Sturmian bounds for He₅H₂¹¹⁺ as a piece of the face-centred cubic lattice

Nuclei 1–7, of charges 2, 2, 1, 2, 2, 2, 1, are fixed at (0,0,0), (0,1,1), (0,2,0), (1,0,1), (1,1,2), (2,0,2) and (2,2,2), in units of 1/√2. An electron in ℝ³, at distances r₁, …, r₇ from them, has H = −½Δ − 2/r₁ − 2/r₂ − 1/r₃ − 2/r₄ − 2/r₅ − 2/r₆ − 1/r₇ in atomic units. We enclose its ground energy E.

Bounds are rounded outwards (lower ones down, upper ones up), and the ratios Mv/v up for E's lower bound and down for its upper one. Gaps and percentages of −E come from the printed bounds.

The point group Cs makes the sites within {1,6}, {2,5} and {3,7} equivalent. The table gives the distances Rᵢⱼ, the potential of the other charges Zⱼ, and ⟨H⟩ (rounded up) in each nucleus's own 1s orbital. Distances, overlaps and matrices are shown rounded, but used unrounded.
site | to 1 | to 2 | to 3 | to 4 | to 5 | to 6 | to 7 | Σ Zⱼ/Rᵢⱼ | 1s energy
1 | 0 | 1 | 1.41 | 1 | 1.73 | 2 | 2.45 | 7.27 | −9.03
2 | 1 | 0 | 1 | 1 | 1 | 1.73 | 1.73 | 8.73 | −10.3
3 | 1.41 | 1 | 0 | 1.73 | 1.73 | 2.45 | 2 | 7.04 | −6.55
4 | 1 | 1 | 1.73 | 0 | 1 | 1 | 1.73 | 9.15 | −10.7
Site 4 gives E ≤ −10.7, and merging all 12 units of charge gives E ≥ −72.

In the inner product of −½Δ + k²/2, k/rᵢ = Σₙ Pᵢₙ/n, where Pᵢₙ projects on the n² Sturmians of shell n about site i (hydrogen orbitals, all with exponent k). So H ≥ −k²/2 exactly when K = Σ ZᵢPᵢₙ/n is at most k (Birman–Schwinger). Past shell N, replacing 1/n by 1/(N+1) raises K and gives a lower bound on E, while replacing it by 0 gives an upper bound. As Σₙ Pᵢₙ = 1, either leaves a finite matrix.

For N = 1, K ≤ 6 + ½Σ ZᵢPᵢ₁, and that sum's nonzero eigenvalues are those of Mᵢⱼ = S(Rᵢⱼ)Zⱼ, with the overlap S(R) = (1+kR)e^(−kR). For a positive v, the top one lies between the least and greatest (Mv)ᵢ/vᵢ (Collatz–Wielandt). At k = 7.1, S(1) = 0.0067 and the rest are under 0.0005. With v = 1 the greatest ratio is 2.054. So K ≤ 6 + 2.054/2 ≤ 7.1, and E ≥ −25.205.
For the upper bound, K ≥ Σ ZᵢPᵢ₁. At k = 3.1, S(1) = 0.185, S(1.41) = 0.067, S(1.73) = 0.030, S(2) = 0.015 and S(2.45) = 0.0043. Here are M, with its columns summed over equivalent sites, and a v:
M | 1,6 | 2,5 | 3,7 | 4 | v | Mv/v
1 | 2.029 | 0.429 | 0.071 | 0.369 | 3 | 3.117
2 | 0.429 | 2.369 | 0.214 | 0.369 | 4 | 3.113
3 | 0.143 | 0.429 | 1.015 | 0.059 | 1 | 3.395
4 | 0.739 | 0.739 | 0.059 | 2 | 4 | 3.307
So K reaches 3.113 ≥ 3.1, and E ≤ −4.805.

More shells, with k tuned, give these bounds in interval arithmetic. Only functions invariant under Cs are needed, as the ground state is positive.
N | functions | tail 12/(N+1) | lower | upper | gap/(−E) | time
1 | 4 | 6 | −24.7 | −4.9 | 167% | 20 ms
2 | 19 | 4 | −15.1 | −7.4 | 65% | 30 ms
3 | 52 | 3 | −12.8 | −9.5 | 28% | 20 ms
4 | 110 | 12/5 | −12.2 | −10.9 | 11% | 30 ms
6 | 329 | 12/7 | −11.97 | −11.77 | 1.7% | 0.1 s
8 | 732 | 4/3 | −11.932 | −11.859 | 0.61% | 0.5 s
11 | 1804 | 1 | −11.917 | −11.887 | 0.25% | 3.3 s
From N = 6 to 11 the gap falls like N^−3.1. The upper bound passes site 4's −10.7 by N = 4. An uncertified Ritz calculation in 382 Gaussians gives −11.906.

A cut only misprices the weight beyond it. Here, uncertified, are the N = 11 trial state's weights ⟨Pᵢₙ⟩ in percent, the Gaussians' ⟨1/rᵢ⟩ = −∂E/∂Zᵢ, and the same derivative of the N = 2 lower bound.
site | n=1 | 2 | 3 | 4 | 5 | 6 | 7 | n>7 | ⟨1/rᵢ⟩ | at N=2
1 | 4.5 | 13.7 | 28.4 | 29.7 | 14.7 | 4.7 | 1.6 | 2.7 | 0.967 | 1.96
2 | 19.5 | 29.2 | 29.9 | 15.7 | 3.2 | 0.9 | 0.4 | 1.2 | 1.46 | 2.39
3 | 0.4 | 3.2 | 13.9 | 28.7 | 28.9 | 14.9 | 4.8 | 5.2 | 0.691 | 1.59
4 | 30.2 | 34.7 | 24.5 | 7.9 | 0.9 | 0.6 | 0.4 | 0.8 | 1.74 | 2.72
So ⟨−½Δ⟩ ≈ −11.91 + 4×0.967 + 4×1.46 + 2×0.691 + 2×1.74 ≈ 2.7. Cutting only some sites from 8 shells to 2 drops the lower bound from −11.94 to −12.85 for {1,6} (7.7% of −E), −12.66 for {3,7} (6.1%), −12.32 for {2,5} (3.2%) and −12.03 for {4} (0.76%).

Changing the charge of {3,7}, at N = 8:
charge | E
0.25 | [−10.906, −10.849]
0.5 | [−11.245, −11.182]
0.75 | [−11.587, −11.519]
1 | [−11.932, −11.859]
1.25 | [−12.281, −12.203]
1.5 | [−12.634, −12.551]
E is concave in it, with slope −2⟨1/r₃⟩. So the chords from 1 to 0.25 and 1.5 prove 0.63 ≤ ⟨1/r₃⟩ ≤ 0.775.